The saturation field of a spin-(½, ½, 1) Heisenberg strip with three sites and three squares per cell

Each cell n ∈ ℤ has spins aₙ, bₙ and cₙ of lengths ½, ½ and 1 (ħ = 1), and

H = H₀ − h Sᶻ_total, with H₀ = Σₙ [aₙ·bₙ + aₙ·aₙ₊₁ + bₙ·bₙ₊₁ + bₙ·cₙ + cₙ·aₙ₊₁].

Bracket h_sat, the least h at which the polarized state is a ground state.

Upper bounds are rounded up.

The polarized state has ⟨H₀⟩ = 3 × 1/4 + 2 × 1/2 = 1.75 per cell. A magnon (one spin lowered by a step) of momentum k costs an eigenvalue of h + T, where the Hermitian matrix T has

T_aa = −2.5 + cos k, T_bb = −2.5 + cos k, T_cc = −1, T_ab = 0.5, T_ac = 0.5√2 e^(−ik), T_bc = 0.5√2.

With u = cos k, det(h + T) = h³ + 2uh² − 6h² + u²h − 7uh + 10h − u² + 4.5u − 3.5. This is h(h − 2)² at k = 0 and (h − 3)(h² − 5h + 3) at k = π. Over all k, the largest root in h occurs at k = π. Below it a magnon lowers the energy, so h_sat ≥ h₁ = (5 + √13)/2 ≈ 4.302776.

For each spin let ν = s − Sᶻ and β = S⁺/√(2s). Then, summing the quadratic form over sites, H = const + β†(h + T)β + V, with

V = Σₙ [ν(aₙ)ν(bₙ) + ν(aₙ)ν(aₙ₊₁) + ν(bₙ)ν(bₙ₊₁) + ν(bₙ)ν(cₙ) + ν(cₙ)ν(aₙ₊₁) + (h − 1) ν(cₙ)(ν(cₙ) − 1)/2].

Every part is nonnegative at h₁, so h_sat = h₁ exactly.

For comparison, H is the sum of the translates of

K = (1/2) (a₁·b₁ + a₂·b₂) + a₁·a₂ + b₁·b₂ + b₁·c₁ + c₁·a₂ − h[(1/2) (aᶻ₁ + aᶻ₂ + bᶻ₁ + bᶻ₂) + cᶻ₁],

whose polarized state lies below all its states with 1, 2, 3 and 4 magnons beyond h ≈ 4.7321, 4.128, 2.472 and 1.608 respectively (no larger number needs more than the highest of these), so h_sat ≤ 4.733. Adding to K the best terms that cancel between translates gives 4.30278.

With coupling g on cₙ·aₙ₊₁, the cluster c₁…c₃ confirms each h₁ as h_sat to 0.00001:

g | h₁ | reached at
−1 | 3.6996 | k = π
0.25 | 3.9052 | k = π
0.5 | 4 | k = π
1.5 | 4.7702 | k = π
2 | 5.3536 | k = π
3 | 6.6805 | k = π